Ground-state phase diagram of the Ising model on the stacked kagome lattice

The infinite stacked kagome lattice consists of the integer points (x, y, z) with x and y not both even, with metric R² = x² + xy + y² + z². Each site has a spin σ = ±1, and H = Σ J σᵢσⱼ, counting each pair once, with couplings labelled by symmetry class.

class | R² | example | pairs per site
1 | 1 | (1,0,0) to (0,1,0), Δz = 0 | 2
1′ | 1 | (1,0,0) to (1,0,1), Δz = ±1 | 1
3 | 3 | (−1,0,0) to (0,1,0) | 2
4 | 4 | (−1,0,0) to (0,1,1), Δz = ±1 | 4

Bound the ground-state energy per site, E₀, for all real J₁, J₁′, J₃ and J₄.

With spatial averages C = ⟨σᵢσⱼ⟩, the energy per site is E = 2J₁C₁ + J₁′C₁′ + 2J₃C₃ + 4J₄C₄. An inequality that holds in every state of a small cluster can be averaged over all the cluster's symmetry images. That makes it a linear constraint on these moments in any configuration, periodic or not. Below, a, b, c, … are the values on a cluster's sites, in order, and brackets give the classes of their pairs.

On the triangle a (1,0,0), b (−1,1,0), c (0,1,0) [ac, bc in class 1; ab in 3], ⟨(a+b−c)²⟩ = 3 − 4C₁ + 2C₃ ≥ 1, as the sum is odd, so L₁ = 1 − 2C₁ + C₃ ≥ 0.
On the right triangle a (0,−1,0), b (1,0,0), c (1,0,1) [bc in 1′; ab in 3; ac in 4], (a−b+c)² ≥ 1 gives L₂ = 1 − C₁′ − C₃ + C₄ ≥ 0.
On (−1,0,0), (0,1,0), (1,−1,1) [ab in 3; ac, bc in 4], (a+b−c)² ≥ 1 gives L₃ = 1 + C₃ − 2C₄ ≥ 0.
On the sites of L₃, (a+b+c)² ≥ 1 gives L₄ = 1 + C₃ + 2C₄ ≥ 0.
On (1,−1,0), (−1,0,0), (0,1,0) [all pairs in class 3], (a+b+c)² ≥ 1 gives L₅ = 1 + 3C₃ ≥ 0.
On the sites of L₂, (b+c−a)² ≥ 1 gives L₆ = 1 + C₁′ − C₃ − C₄ ≥ 0.
On (1,0,0), (0,1,0), (1,1,0) [all pairs in class 1], (a+b+c)² ≥ 1 gives L₇ = 1 + 3C₁ ≥ 0.
On a (1,−1,0), b (−1,0,0), c (0,1,0), d (−1,0,1), e (0,1,1) [bd, ce in 1′; ab, ac, bc, de in 3; ad, ae, be, cd in 4], ⟨(a+b+c−d−e)²⟩ = 5 − 4C₁′ + 8C₃ − 8C₄ ≥ 1, so L₈ = 1 − C₁′ + 2C₃ − 2C₄ ≥ 0.
On the sites of L₈, ⟨(a+b+c+d+e)²⟩ = 5 + 4C₁′ + 8C₃ + 8C₄ ≥ 1, so L₉ = 1 + C₁′ + 2C₃ + 2C₄ ≥ 0.

These enclose a polytope with 12 vertices. As E is linear, its least value at a vertex bounds E₀ from below.

vertex | k with Lₖ = 0 | C₁ | C₁′ | C₃ | C₄ | E
I | 1, 2, 3, 6, 8 | 1 | 1 | 1 | 1 | 2J₁ + J₁′ + 2J₃ + 4J₄
II | 2, 4, 5, 7, 8 | −1/3 | 1 | −1/3 | −1/3 | (3J₁′ − 2J₁ − 2J₃ − 4J₄)/3
III | 1, 2, 4, 6, 9 | 1 | −1 | 1 | −1 | 2J₁ − J₁′ + 2J₃ − 4J₄
IV | 1, 2, 4, 5, 8 | 1/3 | 1 | −1/3 | −1/3 | (2J₁ + 3J₁′ − 2J₃ − 4J₄)/3
V | 1, 3, 5, 8 | 1/3 | −1/3 | −1/3 | 1/3 | (2J₁ − J₁′ − 2J₃ + 4J₄)/3
VI | 1, 3, 5, 6, 9 | 1/3 | −1 | −1/3 | 1/3 | (2J₁ − 3J₁′ − 2J₃ + 4J₄)/3
VII | 4, 5, 7, 9 | −1/3 | 1/3 | −1/3 | −1/3 | (J₁′ − 2J₁ − 2J₃ − 4J₄)/3
VIII | 3, 5, 7, 8 | −1/3 | −1/3 | −1/3 | 1/3 | (4J₄ − 2J₁ − J₁′ − 2J₃)/3
IX | 3, 5, 6, 7, 9 | −1/3 | −1 | −1/3 | 1/3 | (4J₄ − 2J₁ − 3J₁′ − 2J₃)/3
X | 2, 3, 6, 7, 8 | −1/3 | 1 | 1 | 1 | (3J₁′ + 6J₃ + 12J₄ − 2J₁)/3
XI | 1, 4, 5, 9 | 1/3 | 1/3 | −1/3 | −1/3 | (2J₁ + J₁′ − 2J₃ − 4J₄)/3
XII | 2, 4, 6, 7, 9 | −1/3 | −1 | 1 | −1 | (6J₃ − 2J₁ − 3J₁′ − 12J₄)/3

Periodic structures realize these:
I: σ = +1 everywhere.
II: σ = +1 only where x ≡ 0 mod 2 (3-site cell).
III: σ = −1 only where z ≡ 0 mod 2 (6-site cell).
IV: σ = −1 only where y ≡ 0, 1 mod 4 (6-site cell).
V: σ = −1 only where y + 2z ≡ 1 mod 4 (6-site cell).
VI: σ = −1 only where y + 2z ≡ 0, 1 mod 4 (6-site cell).
VII: σ = −1 only at (1,0,0), (1,1,0), (1,1,1), with periods (2,0,0), (0,2,0), (0,0,2) (6-site cell).
VIII: σ = +1 only at (0,1,0), (1,1,1), with periods (2,0,0), (0,2,0), (0,0,2) (6-site cell).
IX: σ = −1 only where x + z ≡ 0 mod 2 (6-site cell).
X: σ = +1 only where x − y ≡ 0 mod 3 (9-site cell).
XI: σ = −1 only at (1,0,0), (0,1,0), (1,1,0), (0,1,1), (1,1,1), (1,2,1), with periods (2,0,0), (0,0,2), (−2,4,0) (12-site cell).
XII: σ = −1 only where 2x − 2y + 3z ≡ 0, 1, 2 mod 6 (18-site cell).

As all 12 are realized, the bound is always exact. A realized vertex is a ground state wherever no adjacent vertex (in brackets) is lower, for example:
X: J₁ ≥ 0 (I), J₃ + 2J₄ ≤ 0 (II), J₁′ + 2J₃ + 2J₄ ≤ 0 (VIII), 3J₁′ + 4J₃ + 4J₄ ≤ 0 (IX), J₁′ + 4J₄ ≤ 0 (XII).
XI: J₁ + 2J₃ ≥ J₁′ + 2J₄ (III), J₁′ ≥ 0 (IV), 2J₄ ≥ J₁′ (VI), J₁ ≤ 0 (VII).
XII: 3J₁′ + 4J₄ ≥ 4J₃ (II), J₁ ≥ 0 (III), J₁′ + 2J₄ ≥ 2J₃ (VII), 2J₄ ≥ J₃ (IX), J₁′ + 4J₄ ≥ 0 (X).

The last table starts from the box in which each moment has its own range, and admits the Lₖ by cluster size. It counts the region's vertices and those that a structure realizes. The searches whose results were kept took 1 s.

inequalities | vertices | realized | relative volume
none | 16 | 2 | 11.9
up to 3 sites | 12 | 8 | 1.24
up to 5 sites | 12 | 12 | 1.00